Free energy of a sixteen-vertex model on the square lattice

Each edge of the infinite square lattice is empty (0) or carries a bond (1). A vertex has Boltzmann weight 2 with two bonds in line; 1 with two bonds at a right angle or four bonds; and is otherwise forbidden. Bound κ = lim Z^(1/N), where Z sums these weights on a rectangle of N vertices, with the outgoing edges free. The free energy per vertex is −kT ln κ.

Bounds are rounded outwards (lower ones down, upper ones up), and the gaps between them come from the printed numbers.

Let λₙ and μₙ be the growth factors of Z per row on an open strip and on a cylinder, with rows of n vertices. Building Z column by column instead uses a matrix S that is symmetric, because the weights are mirror symmetric. Rayleigh's principle for S, with half of a strip as trial vector, gives κ^(n−m) ≥ λₙ/λₘ for even m < n, and tr Sⁿ gives κⁿ ≤ μₙ for even n (Calkin–Wilf).

Each growth factor is the top eigenvalue of a transfer matrix T, in which a row stands for the n edges that lead to the next. Rows equivalent under spatial symmetry form one class. Entry (i, j) sums the weights of all rows of class j that can follow one of class i. Rows that are forbidden, or that nothing can follow, are left out.

With no vertices a row is one free edge, so λ₀ = 2.
Strip of 1, on 0, 1: T = [2 2; 2 3], so λ₁ = (5 + √17)/2 ≈ 4.5616.
Strip of 2, on 00, 01, 11: T = [4 4 2; 2 4 3; 2 6 5] has the characteristic factor x² − 13x + 26, so λ₂ = (13 + √65)/2 ≈ 10.531.
Cylinder of 2, joined both ways round, on 00, 01, 11: T = [4 0 2; 0 4 0; 2 0 5] has the characteristic factor x² − 9x + 16, so μ₂ = (9 + √17)/2 ≈ 6.5616.
Strip of 3, on 000, 001, 010, 011, 101, 111: T = [8 8 0 4 2 2; 4 6 2 6 2 3; 0 4 4 4 2 3; 2 6 2 5 3 5; 2 4 2 6 2 4; 2 6 3 10 4 9] maps (29, 28, 20, 29, 25, 44) to (710, 680, 490, 706, 610, 1072), so 680/28 ≤ λ₃ ≤ 490/20. Numerically, λ₃ ≈ 24.367.
Cylinder of 3, on 000, 001, 011, 111: T = [8 0 6 0; 0 8 0 3; 2 0 8 0; 0 9 0 9] has the characteristic factor x² − 17x + 45, so μ₃ = (17 + √109)/2 ≈ 13.720.
Strip of 4, on 0000, 0001, 0010, 0011, 0101, 0110, 0111, 1001, 1011, 1111: T = [16 16 0 8 0 4 4 4 4 2; 8 12 4 10 2 2 4 4 6 3; 0 4 12 6 6 0 6 2 4 3; 4 10 6 6 4 4 11 4 5 5; 0 2 6 4 6 2 7 2 5 4; 4 4 0 8 4 4 4 2 6 5; 2 4 6 11 7 2 7 3 9 9; 4 8 4 8 4 2 6 4 8 5; 2 6 4 5 5 3 9 4 7 6; 2 6 6 10 8 5 18 5 12 17] maps (31, 29, 21, 31, 19, 22, 32, 28, 27, 50) to (1744, 1624, 1174, 1739, 1081, 1248, 1823, 1578, 1525, 2824), so 1174/21 ≤ λ₄ ≤ 1823/32. Numerically, λ₄ ≈ 56.413.
Cylinder of 4, on 0000, 0001, 0011, 0101, 0111, 1111: T = [16 0 16 0 0 2; 0 16 0 0 10 0; 4 0 14 4 0 5; 0 0 8 6 0 4; 0 10 0 0 16 0; 2 0 20 8 0 17] has the characteristic factor x⁴ − 53x³ + 784x² − 3404x + 3824, so μ₄ ≈ 31.305.
Cylinder of 6, on 000000, 000001, 000011, 000101, 000111, 001001, 001011, 001111, 010101, 010111, 011011, 011111, 111111: T = [64 0 96 0 0 0 0 24 0 0 12 0 2; 0 64 0 0 40 0 32 0 0 0 0 16 0; 16 0 60 16 0 4 0 34 0 8 12 0 5; 0 0 16 28 0 16 0 24 0 18 4 0 4; 0 40 0 0 46 0 44 0 2 0 0 34 0; 0 0 8 32 0 24 0 24 0 24 2 0 5; 0 16 0 0 22 0 40 0 6 0 0 28 0; 4 0 34 24 0 12 0 51 0 28 13 0 17; 0 0 0 0 6 0 36 0 10 0 0 24 0; 0 0 8 18 0 12 0 28 0 27 8 0 10; 4 0 24 8 0 2 0 26 0 16 14 0 8; 0 16 0 0 34 0 56 0 8 0 0 64 0; 2 0 30 24 0 15 0 102 0 60 24 0 65], so μ₆ ≈ 160.61.

Each eigenvalue lies between a Rayleigh quotient and the largest ratio (Tv)ᵢ/vᵢ of a positive vector (Collatz–Wielandt), and what follows uses those enclosures unrounded, or the exact values. The table skips some odd n, takes the best m, and gives the least gap so far in ln κ over the estimated entropy, Δ ≈ 0.50 per vertex.
n | m | κ ≥ | κ ≤ | gap/Δ | time
1 | 0 | 2.2807 | – | – | <0.01 s
2 | 0 | 2.2946 | 2.5616 | 22% | <0.01 s
3 | 2 | 2.3138 | – | 20% | <0.01 s
4 | 2 | 2.3144 | 2.3654 | 4.4% | <0.01 s
5 | 4 | 2.3154 | – | 4.3% | <0.01 s
6 | 4 | 2.3155 | 2.3315 | 1.4% | <0.01 s
8 | 6 | 2.3156 | 2.3218 | 0.53% | <0.01 s
10 | 8 | 2.3157 | 2.3183 | 0.22% | <0.01 s
12 | 10 | 2.3157 | 2.3169 | 0.10% | 0.03 s
14 | 12 | 2.31570 | 2.31627 | 0.049% | 0.1 s
16 | 14 | 2.31570 | 2.31599 | 0.025% | 0.7 s

Altogether 0.83971 ≤ ln κ ≤ 0.83984. With all weights raised to the powers 1 ∓ 0.05, μ₁₆ gives κ ≤ 2.27767 and κ ≤ 2.35646. As ln κ is convex in that power, chords to κ ≥ 2.31570 bound its slope, the mean log weight per vertex: 0.331 ≤ ⟨ln w⟩ ≤ 0.349. So the entropy has 0.490 ≤ ln κ − ⟨ln w⟩ ≤ 0.509.